2 particles with the Coulomb repulsion 1/r in a periodic 2D cell

2 identical classical particles lie in a periodic cell of area 2, which is a 1 : √2 rectangle. They and their images interact by v(r) = 1/r, in a uniform neutralizing background. Enclose e₀, the least value of the energy per particle e.

Bounds, including those on the frustration, are rounded outwards (lower ones down, upper ones up). Gaps come from the printed bounds.

The edges are 1.189, 1.682, and the wave exp(2πik·x) with indices (n₁ n₂) has k² = q/2.828, where q = 2n₁² + n₂². Take Ewald's split v = s + w with s = erfc(√π r)/r, and let a hat denote the Fourier transform. Then e = b + ½ Σ s(r) + ½ Σ m ŵ(k). The first sum is over a particle's partners and images, averaged over particles, and the second over k ≠ 0, with m = |Σ exp(2πik·x)|²/4. The constant is b = [−ŝ(0) − w(0)]/2 = −2. Both sums are nonnegative, and a particle's own images give 0.00243, so e₀ ≥ −1.9976.

A Bravais lattice fits if its reciprocal basis has integer indices with determinant ±2. The best found are:
basis | q | first three r (partners) | ½ Σ s | ½ Σ m ŵ | e, at most
(1 1) (1 −1) | 3, 3 | 1.03 (4), 1.189 (2), 1.682 (2) | 0.02153414802 | 0.02153414802 | −1.956931703
(1 0) (0 2) | 2, 4 | 0.841 (2), 1.189 (2), 1.456 (4) | 0.0445 | 0.0445 | −1.9110
(0 1) (2 0) | 1, 8 | 0.595 (2), 1.189 (2), 1.682 (2) | 0.2313 | 0.2313 | −1.537
None of 303 numerical descents beats the first.

Following Delsarte and Yudin, move a function g(x) = Σ g_k cos(2πk·x)/2 from the first sum to the second. Both stay nonnegative if g lies below s summed over images and g_k ≥ −ŵ(k), and the bound rises by [g₀ − g(0)]/2. Linear programs find g, and Taylor bounds on boxes prove the inequality. Gaps are relative to the 0.0431 between b and the upper bound. Unused waves have g_k = 0, so their ½ Σ m ŵ is dropped, which is listed for the best trial on the same scale. The relaxed (dual) optimum can give an unused wave an impossible m ≤ −0.002, and the first with k² < 5.5 is named.
q up to | waves | lower bound | gap | dropped | violated | seconds
1 | 2 | −1.9785 | 50% | 50% | – | 0.04
3 | 8 | −1.95937 | 5.7% | 5.6% | – | 0.04
6 | 14 | −1.9569476 | 0.037% | under 0.1% | – | 0.04 (second of two passes)
9 | 22 | −1.95693273 | 0.0024% | under 0.1% | – | 0.05
12 | 30 | −1.956931713 | 2.3×10⁻⁵% | under 0.1% | – | 0.05 (second of two passes)
So −1.956931713 ≤ e₀ ≤ −1.956931703. The smallest gaps also reflect the solver's tolerance, which tightens from row to row.

Some waves of the best certificate, with m averaged over those related by symmetry (uncertified; 0 means zero within the solvers' tolerance):
indices | number | q | k | ŵ | ŵ + g_k | m, relaxed | m, trial
(0 1) | 2 | 1 | 0.595 | 0.229 | 0.0119 | 0 | 0
(1 0) | 2 | 2 | 0.841 | 0.0417 | 0.0015 | 0 | 0
(1 1) | 4 | 3 | 1.030 | 0.00955 | 0 | 1 | 1
(0 2) | 2 | 4 | 1.189 | 0.00242 | 0 | 1 | 1
(1 2) | 4 | 6 | 1.456 | 0.000179 | 0.00035 | 0 | 0
(2 0) | 2 | 8 | 1.682 | 1.48×10⁻⁵ | 0 | 1 | 1
(0 3) | 2 | 9 | 1.784 | 4.36×10⁻⁶ | 0.0010 | 0 | 0
(2 1) | 4 | 9 | 1.784 | 4.36×10⁻⁶ | 0.00026 | 0 | 0
(1 3) | 4 | 11 | 1.972 | 3.90×10⁻⁷ | 0 | 1 | 1

The infinite triangular crystal has e = −1.960515789. This cell provably frustrates it, by between 0.00358 and 0.00359 per particle.